A two-electron InSb quantum dot in a magnetic field

Two electrons move in a continuous plane with ħω₀ = 3 meV of parabolic confinement and a perpendicular field of 1 T. InSb is modelled by one band with m* = 0.014, dielectric constant 16.8 and |g*| = 51, taking 1 hartree = 27211.4 meV and μ_B = 0.057884 meV/T as exact. Is the ground state a singlet or a triplet?

Bounds on ε, on energies and on the fields at which levels change order are rounded outwards (lower ones down, upper ones up). Percentages come from the printed bounds.

In meV, ½ħω_c = 0.057884 × 1/0.014 = 4.13457, ħω = √(3² + 4.13457²) = 5.10829, and the effective hartree is 27211.4 × 0.014/16.8² = 1.34977. So the relative motion is p² + r²/4 + λ/r with λ = √(1.34977/5.10829) = 0.514034. If λ/r raises its lowest level of angular momentum m by ε, the energy is 5.10829(2 + m + ε) − 4.13457m, less 51 × 0.057884 × 1 = 2.9521 for the triplets of odd m. Only m ≥ 0 can win.

In the free state, Bazley gives ε ≥ min(λ/⟨r⟩, 2), and first order ε ≤ λ⟨r⟩/(2m + 1). The tangent 1/r ≥ 3/2a − r²/2a³ leaves an oscillator.
m | ⟨r⟩ | Bazley | a | tangent | first order
0 | √(π/2) | 0.410 | 1.5 | 0.5140 + 1(√0.6954 − 1), so 0.347 | 0.645
1 | (3/2)√(π/2) | 0.273 | 2.1 | 0.3672 + 2(√0.8890 − 1), so 0.252 | 0.323
2 | (15/8)√(π/2) | 0.218 | 2.5 | 0.3084 + 3(√0.9342 − 1), so 0.208 | 0.242

Now let f be that state times n powers of r. Rayleigh–Ritz gives upper bounds, and the inner projection λ/r ≥ λ|g⟩⟨g|r|g⟩⁻¹⟨g|, on the functions g = (free Hamiltonian − energy)f, gives lower ones.
m | at λ = 0 | simple bounds | n = 8
0 | 10.217 | [12.310, 13.512] | [13.11246, 13.11247]
1 | 8.238 | [9.632, 9.889] | [9.84137, 9.84138]
2 | 12.164 | [13.277, 13.401] | [13.38342, 13.38343]
The tangent at a = 2.9 puts m = 3 above 11.108 even with the Zeeman term, and rises by about 0.86 for each further m. So the ground state is the m = 1 triplet, with the m = 0 singlet 3.27108 to 3.27110 meV higher. The simple bounds already decide among the listed m.

The first five m have these energies at other fields, where a higher m may lie lower.
B (T) | ħω | λ | m = 0 | m = 1 | m = 2 | m = 3 | m = 4
0 | √(9 + 0²) = 3.000 | 0.6708 | [8.145, 8.146] | [10.219, 10.220] | [12.931, 12.932] | [15.780, 15.781] | [18.685, 18.686]
0.25 | √(9 + 1.034²) = 3.173 | 0.6522 | [8.561, 8.562] | [9.002, 9.003] | [11.583, 11.584] | [12.829, 12.830] | [15.608, 15.609]
0.5 | √(9 + 2.067²) = 3.643 | 0.6087 | [9.682, 9.683] | [8.734, 8.735] | [11.466, 11.467] | [11.399, 11.400] | [14.346, 14.347]
1.5 | √(9 + 6.202²) = 6.889 | 0.4426 | [17.196, 17.197] | [11.906, 11.907] | [16.572, 16.573] | [12.599, 12.600] | [17.569, 17.570]
2 | √(9 + 8.2691²) = 8.7965 | 0.3917 | [21.501, 21.502] | [14.332, 14.333] | [20.252, 20.253] | [14.613, 14.614] | [20.878, 20.879]
3 | √(9 + 12.40²) = 12.76 | 0.3252 | [30.304, 30.305] | [19.581, 19.582] | [28.173, 28.174] | [19.357, 19.358] | [28.371, 28.372]

These selected pairs of levels provably change order:
m | n | between (T) | width/upper end | time
0 and 1 | 2 | 0.3241 and 0.3278 | 1.1% | 0.30 s
0 and 1 | 3 | 0.32531 and 0.32552 | 0.065% | 0.26 s
0 and 1 | 4 | 0.32536 and 0.32539 | 0.0092% | 0.23 s
1 and 3 | 8 | 2.48572 and 2.48573 | 0.00040% | 0.29 s